An electron around a charged core in a spherical shell: local-energy bounds

In effective atomic units, H = −½∇² − 1/r acts in the 3D continuum region 1 < r < 2, with ψ = 0 on both walls. Bound E, the lowest level with ℓ = 0, from both sides. Levels are counted within that sector.

Bounds, including intermediate ones, are rounded outwards (lower ones down, upper ones up). Gaps and shortfalls come from the printed numbers.

Since −1/r ≥ −1, and the lowest level without it is at least 4.934, E ≥ 3.934. Removing the walls at r = 1 and 2 lowers every level, to the Coulomb level n = 1, so E ≥ −1²/(2·1²) = −0.5000. A share 0.32 of the kinetic energy holds −1/r above its level n = 1, −0.5/0.32. The other 0.68 sees the empty cavity, whose lowest level exceeds 4.934, so E ≥ 0.68·4.934 − 0.5/0.32 ≥ 1.792.

Put r = 1 + x and write the radial function as f(x)/r. On 0 < x < 1,
  Hf = [−(1 + x)f″ − 2f]/(2 + 2x).
The boundary conditions are f(0) = 0 and f(1) = 0. If f > 0 inside, E lies between the extremes of the local energy e = Hf/f (Barta). For e to stay finite, f needs f″(0) = 0 and f″(1) = 0.

Degree 4 allows:
  f = x(1 − x)(1 + x − x²) = x − 2x³ + x⁴,
  f′ = 1 − 6x² + 4x³,
  f″ = −12x + 12x²,
  (2 + 2x)·Hf = 10x − 8x³ − 2x⁴,
  e = (5 + 5x + x²)/(1 + 2x − x³).
Expand both polynomials in x^j(1 − x)^(3 − j):
j | numerator | denominator | ratio
0 | 5 | 1 | 5.00
1 | 20 | 5 | 4.00
2 | 26 | 7 | 3.71
3 | 11 | 2 | 5.50
The denominators are positive, so f has no other zero and e is a weighted mean of the ratios. Rows 2 and 3 prove 3.71 ≤ E ≤ 5.50. Subdivision sharpens that to 4.11 ≤ E ≤ 5.50, with e least near x = 0.44.

Degree 8 does better:
  f = x(1 − x)(129 + 129x − 97x² − 76x³ + 31x⁴ + 17x⁵ − 7x⁶) = 129x − 226x³ + 21x⁴ + 107x⁵ − 14x⁶ − 24x⁷ + 7x⁸,
  f′ = 129 − 678x² + 84x³ + 535x⁴ − 84x⁵ − 168x⁶ + 56x⁷,
  f″ = −1356x + 252x² + 2140x³ − 420x⁴ − 1008x⁵ + 392x⁶,
  (2 + 2x)·Hf = 1098x + 1104x² − 1940x³ − 1762x⁴ + 1214x⁵ + 644x⁶ − 344x⁷ − 14x⁸,
  e = (549 + 1101x + 131x² − 750x³ − 143x⁴ + 179x⁵ + 7x⁶)/(129 + 258x + 32x² − 173x³ − 45x⁴ + 48x⁵ + 10x⁶ − 7x⁷).
Expand both polynomials in x^j(1 − x)^(7 − j):
j | numerator | denominator | ratio
0 | 549 | 129 | 4.25581
1 | 4944 | 1161 | 4.25840
2 | 18266 | 4289 | 4.25880
3 | 35635 | 8372 | 4.25645
4 | 39402 | 9258 | 4.25599
5 | 24604 | 5774 | 4.26117
6 | 8040 | 1890 | 4.25397
7 | 1074 | 252 | 4.26190
Rows 6 and 7, rounded outwards, prove 4.25396 ≤ E ≤ 4.26191. Subdivision sharpens that to 4.25581 ≤ E ≤ 4.26191, with e least at x = 0.

The next level in the sector is Δ ≈ 14.8 higher. Polynomials fitted to flatten e about a numerical solution's energy, checked exactly, give:
degree | lower | upper | gap/Δ | seconds
6 | 4.231 | 4.284 | 0.0036 | 0.008
8 | 4.25724 | 4.25803 | 5.3e-5 | 0.01
10 | 4.2576263 | 4.2576340 | 5.2e-7 | 0.01

At E ≈ 4.2576 the eigenfunction's series begins x − 1.75x³ + 0.167x⁴ + 0.821x⁵, and f/129 begins x − 1.75x³ + 0.163x⁴ + 0.829x⁵. The printed f of degree 8 has ⟨r⟩ ≈ 1.498, against 1.498 for the eigenfunction (both uncertified). Its bounds are 4.1e-4 Δ apart, while its mean energy agrees with E to 1e-8 Δ. The comparison bounds fall short of the best upper bound by 0.022 Δ (potential's minimum), 0.32 Δ (free atom) and 0.17 Δ (shared kinetic energy).

Local-energy bounds on the lowest level at four values of ℓ:
ℓ | lower | upper
0 | 4.257 | 4.258
1 | 4.723 | 4.724
2 | 5.648 | 5.649
3 | 7.023 | 7.024
So E lies below every level of ℓ = 1, 2 and 3.